A lower bound from overlapping impurity models for a C₁₄H₁₄ anion with one hexagon in the Hubbard model

The neutral parent is C₁₄H₁₄, with the SMILES [CH2]C(=CC=C)c1cc([CH2])cc(C=C)c1. Its 14 carbons, numbered in that order, have one π orbital each, and the 14 bonds are 1–2–3–4–5, 6–7–8–9, 10–11–12–13, 2–6, 6–14, 8–10 and 11–14. The Hamiltonian is H = −t Σ hᵢⱼ + U Σ nᵢ↑nᵢ↓, where hᵢⱼ = Σσ (c†ᵢσ cⱼσ + h.c.) hops along a bond. Here t = 1 and U = 4, so energies are in units of t.

We bound E₀, the lowest energy of this finite lattice model with 15 π electrons, by writing H as small impurity models plus free electrons.

Bounds are rounded outwards (lower ones down, upper ones up). Gaps and their percentages come from the printed numbers.

The Hückel levels are ±2.315, ±1.870, ±1.528, ±1.311, ±0.821, ±0.644 and 0 (twice), so 15 free electrons leave an open shell, with three in the two orbitals at 0. The best determinant found, with Sᶻ = 3/2, gives −3.308 and a matrix-product state of bond dimension 320 gives E₀ ≤ −5.013. The difference, 1.705, serves as the correlation energy.

Let P be the spin-summed density matrix of free electrons at a temperature τ. For τ = 1, the best of seven tried for single atoms, the chemical potential is 0.21 and the occupations, each rounded from its full value, are 1.85, 1.78, 1.70, 1.64, 1.47, 1.40, 1.10 (×2), 0.79, 0.70, 0.50, 0.42, 0.32 and 0.22. In P, atom i is tied to just one other orbital, its bath fᵢ ∝ Σ Pᵢⱼcⱼ over j ≠ i. Since 4n↑n↓ = 2(n − 1)² + 2(n − 1), we take from H, for each atom, the two-orbital piece 2(nᵢ − 1)² − vΣσ(c†ᵢσfᵢσ + h.c.) + a(nᵢ − 1) + b(Σσ f†ᵢσfᵢσ − 1), with fᵢ normalized. What remains has no interaction, and the lowest energies of all the parts add up to a lower bound, although the fᵢ overlap. A piece's lowest energy is taken over all electron numbers. Below, fᵢ is row i of 100P, rounded and without its smallest entries; v, a and b are tuned; and the slack is the piece's mean in the trial state less its bound.

atom | fᵢ ∝ | v | a | b | energy ≥ | slack
1 | 41c₂ − 3c₄ − 2c₃ − 2c₇ − 2c₁₄ | 0.4 | −0.81 | −0.19 | −0.3001 | 0.113
2 | 41c₁ + 38c₃ + 36c₆ − 3c₅ − 2c₈ − 2c₁₁ | 0.77 | −0.65 | −0.19 | −0.8534 | 0.167
3 | 40c₄ + 38c₂ − 2c₁ − 2c₅ − 2c₇ − 2c₁₄ | 0.56 | −0.79 | −0.1 | −0.5346 | 0.203
4 | 43c₅ + 40c₃ − 3c₁ − 2c₆ | 0.7 | −0.61 | −0.09 | −0.7416 | 0.118
5 | 43c₄ − 3c₂ − 2c₃ | 0.42 | −0.81 | −0.21 | −0.3264 | 0.101
6 | 39c₇ + 39c₁₄ + 36c₂ − 5c₁₀ − 2c₄ − 2c₉ − 2c₁₂ | 0.77 | −0.68 | −0.21 | −0.8542 | 0.163
7 | 39c₆ + 38c₈ − 5c₁₁ − 2c₁ − 2c₃ − 2c₉ | 0.51 | −0.82 | −0.29 | −0.4497 | 0.163
8 | 40c₉ + 38c₇ + 38c₁₀ − 5c₁₄ − 2c₂ − 2c₁₂ | 0.92 | −0.49 | −0.16 | −1.1035 | 0.200
9 | 40c₈ − 2c₆ − 2c₇ − 2c₁₀ − 2c₁₁ | 0.39 | −0.81 | −0.19 | −0.2926 | 0.137
10 | 38c₈ + 38c₁₁ − 5c₆ − 3c₁₃ − 2c₉ | 0.5 | −0.81 | −0.28 | −0.4340 | 0.163
11 | 38c₁₀ + 38c₁₂ + 38c₁₄ − 5c₇ − 2c₂ − 2c₉ | 0.77 | −0.72 | −0.28 | −0.8519 | 0.161
12 | 43c₁₃ + 38c₁₁ − 2c₆ − 2c₈ | 0.6 | −0.62 | −0.18 | −0.5759 | 0.109
13 | 43c₁₂ − 3c₁₀ − 3c₁₄ | 0.46 | −0.8 | −0.25 | −0.3837 | 0.049
14 | 39c₆ + 38c₁₁ − 5c₈ − 3c₁₃ − 2c₁ − 2c₃ | 0.52 | −0.81 | −0.3 | −0.4636 | 0.158

The 14 pieces add up to at least −8.1652. H's one-body matrix less theirs has eigenvalues e = 0.5736, 0.6956, 0.8334, 0.8433, 0.8562, 0.8593, 0.8619, 0.8635, 0.8660, 0.8802, 0.9485, 1.0787, 1.2771 and 1.7126, and the remainder is Σ e(n − 1) over those orbitals, plus (U/2)(15 − 14) = 2. With 15 electrons Σ e(n − 1) is at least −1.240, so E₀ ≥ 2 − 1.24 − 8.1652 = −7.4052. The 14 pieces' slacks add up to 2.005, which is 84% of the 2.3922 between this and the upper bound.

With P unrounded, τ sets how far the baths reach. A piece can also be a bond with its baths (orthogonalized to it and each other), any one-body terms and tuned shares of U. Each bound is found and verified in about 0.7 s for atoms and 3.7 s for bonds, and gaps are shares of the correlation energy.

τ | neighbours' share of Σ Pᵢⱼ², i ≠ j | E₀ ≥ from 14 atoms | gap | E₀ ≥ from 14 bonds | gap
0.1 | 88% | −8.061 | 179% | −6.369 | 80%
0.2 | 90% | −7.961 | 173% | −6.351 | 78%
0.3 | 93% | −7.826 | 165% | −6.302 | 76%
0.5 | 96% | −7.557 | 149% | −6.176 | 68%
0.7 | 98% | −7.431 | 142% | −6.089 | 63%
1 | 99% | −7.394 | 140% | −6.030 | 60%
2 | 99.9% | −7.498 | 146% | −6.134 | 66%

Without baths, the bounds and gaps are −12.979 (467%) for atoms, −9.886 (286%) for bonds, −7.525 (147%) for triples and −6.199 (70%) for connected sets of four. At best, −6.030 ≤ E₀ ≤ −5.013. At other U, the best of those temperatures give:

U | best determinant | E₀ ≤ | τ | E₀ ≥ from atoms | gap | τ | E₀ ≥ from bonds | gap
0.5 | −14.991 | −15.051 | 0.1 | −15.319 | 447% | 0.1 | −15.144 | 155%
1 | −13.018 | −13.256 | 0.1 | −13.848 | 249% | 0.1 | −13.489 | 98%
2 | −9.161 | −10.042 | 0.5 | −11.457 | 161% | 0.7 | −10.624 | 66%
8 | 3.522 | 1.838 | 2 | −1.322 | 188% | 2 | 0.343 | 89%